Consistent marginals for the spin-(1, ½) XX two-leg ladder with single-ion anisotropy and a field along z

Each cell n ∈ ℤ has spins aₙ and bₙ of lengths 1 and ½ (ħ = 1), and

H = Σₙ [aˣₙaˣₙ₊₁ + aʸₙaʸₙ₊₁ + bˣₙbˣₙ₊₁ + bʸₙbʸₙ₊₁ + 1.5 (aˣₙbˣₙ + aʸₙbʸₙ) + 0.25 (aᶻₙ)² − 0.75 (aᶻₙ + bᶻₙ)].

Bound the ground-state energy per cell, e, by requiring a cluster's density matrix to look translation invariant.

Gaps and percentages come from the printed, rounded numbers, unless stated otherwise.

On the consecutive sites a₁, b₁, a₂, b₂, a₃ (written a₁…a₃), sharing each term equally among its copies gives

K = (1/2) (aˣ₁aˣ₂ + aʸ₁aʸ₂ + aˣ₂aˣ₃ + aʸ₂aʸ₃) + bˣ₁bˣ₂ + bʸ₁bʸ₂ + (3/4) (aˣ₁bˣ₁ + aʸ₁bʸ₁ + aˣ₂bˣ₂ + aʸ₂bʸ₂) + (1/12) [(aᶻ₁)² + (aᶻ₂)² + (aᶻ₃)²] − (1/4) (aᶻ₁ + aᶻ₂ + aᶻ₃) − (3/8) (bᶻ₁ + bᶻ₂),

whose translates add up to H. The lowest sectors of K begin at −2.260 for total Sᶻ = 0 (26 states), −2.3967 for 1 (22) and −2.230 for 2 (13). So e ≥ −2.3967 (bounds are verified and rounded outwards). Averaged over translations, the true state has the same reduced density matrix (marginal) on a₁b₁a₂ and a₂b₂a₃, and minimizing ⟨K⟩ under that condition raises the bound to −2.3318. To see what matters, each row below requires one more operator to have the same mean on all its copies in the cluster. Each was picked for its gain and simplicity, from up to 13 tried at that step.

operator | copies' means in the previous optimal density matrix | e ≥ | part of the full gain so far | lost if only this row is dropped (from unrounded values)
aᶻₙ | 0.24, 0.11, 0.43 | −2.3730 | 37% | 81%
(aᶻₙ)² | 0.46, 0.50, 0.41 | −2.3618 | 54% | 21%
aˣₙaˣₙ₊₁ + aʸₙaʸₙ₊₁ | −1.03, −1.13 | −2.3526 | 68% | 2%
{aₙ·aₙ₊₁, aₙ₊₁·bₙ} (anticommutator) | −1.239, −1.159 | −2.3492 | 73% | 0.7%
bᶻₙaᶻₙ₊₁ | 0.015, −0.020 | −2.3463 | 78% | 14%
bˣₙaˣₙ₊₁ + bʸₙaʸₙ₊₁ | 0.492, 0.480 | −2.3408 | 86% | 11%
aˣₙbˣₙ + aʸₙbʸₙ | −0.551, −0.542 | −2.3389 | 89% | 3%

The multipliers of these conditions add terms that cancel between translates. Rounded, they give the certificate

K′ = 0.62 (aˣ₁aˣ₂ + aʸ₁aʸ₂) + 0.38 (aˣ₂aˣ₃ + aʸ₂aʸ₃) + bˣ₁bˣ₂ + bʸ₁bʸ₂ + 0.35 (aˣ₁bˣ₁ + aʸ₁bʸ₁) + 1.15 (aˣ₂bˣ₂ + aʸ₂bʸ₂) + 0.1 (aᶻ₁)² + 0.31 (aᶻ₂)² − 0.16 (aᶻ₃)² − 0.27 aᶻ₁ − 0.56 aᶻ₂ + 0.08 aᶻ₃ − 0.375 bᶻ₁ − 0.375 bᶻ₂ + 0.09 {a₁·a₂, a₂·b₁} − 0.09 {a₂·a₃, a₃·b₂} + 1.12 bᶻ₁aᶻ₂ − 1.12 bᶻ₂aᶻ₃ + 0.84 (bˣ₁aˣ₂ + bʸ₁aʸ₂) − 0.84 (bˣ₂aˣ₃ + bʸ₂aʸ₃).

The lowest sectors of K′ begin at −2.3424 for total Sᶻ = 0, −2.339 for 1 and −2.332 for 2. So e ≥ −2.3424. The last row's −2.3389 uses the multipliers before rounding, and the full −2.3318 uses all the conditions, in separate certificates.

Matrix-product states of bond dimension χ give e ≤ −2.179 (χ = 2), −2.208 (χ = 4), −2.213 (χ = 8) and −2.214 (χ = 16 to 32). The best product state found has −2.027, so the correlation energy is about 0.187. The table's three lower bounds impose no condition, equal means for the terms of H, and equal marginals. The gap from the third to −2.214 is given relative to the correlation energy.

best cluster tried of each length | states | no condition | terms of H | marginals | gap | time
a₁…b₂ | 36 | −2.435 | −2.435 | −2.435 | 118% | 0.07 s
a₁…a₃ | 108 | −2.3967 | −2.349 | −2.3318 | 63% | 0.2 s
a₁…b₃ | 216 | −2.321 | −2.298 | −2.294 | 43% | 0.3 s
a₁…a₄ | 648 | −2.328 | −2.278 | −2.267 | 28% | 2 s

Hence −2.267 ≤ e ≤ −2.214. The lower bound comes from the marginals on a₁…a₄, by a separate certificate that is not printed. On a₁…a₄, operators outside H close 17% of the gap left at −2.278.

uncertified mean (a selection) | optimum on 5 spins | on 7 | trial state
aˣₙaˣₙ₊₁ + aʸₙaʸₙ₊₁ | −1.077 | −1.037 | −1.000
bˣₙbˣₙ₊₁ + bʸₙbʸₙ₊₁ | −0.297 | −0.256 | −0.245
aˣₙbˣₙ + aʸₙbʸₙ | −0.532 | −0.555 | −0.555
(aᶻₙ)² | 0.478 | 0.480 | 0.485
aᶻₙ | 0.246 | 0.221 | 0.218
bᶻₙ | 0.126 | 0.126 | 0.126
{aₙ·aₙ₊₁, aₙ₊₁·bₙ} | −1.149 | −1.165 | −1.135
bᶻₙaᶻₙ₊₁ | −0.009 | 0.003 | 0.012

The optimum has entropy 0.34 bits on a₁…a₃ but 1.68 on a₁b₁a₂, a drop that no translation-invariant state can have. On a₁…a₄ the drop is 0.75 bits.

With coefficient g on O = aᶻₙ + bᶻₙ, equal marginals within a₁…b₃ and freshly optimized trial states with χ ≤ 16 give:

g | e ≥ | e ≤ | product state | gap | ⟨O⟩ at the optimum | in the trial state
−0.375 | −2.223 | −2.117 | −1.915 | 52% | 0.167 | 0.171
−0.75 | −2.294 | −2.214 | −2.027 | 43% | 0.342 | 0.344
−1.125 | −2.474 | −2.376 | −2.214 | 60% | 0.500 | 0.521
−1.5 | −2.675 | −2.605 | −2.475 | 54% | 0.734 | 0.703
−2.25 | −3.328 | −3.274 | −3.219 | 98% | 1.167 | 1.083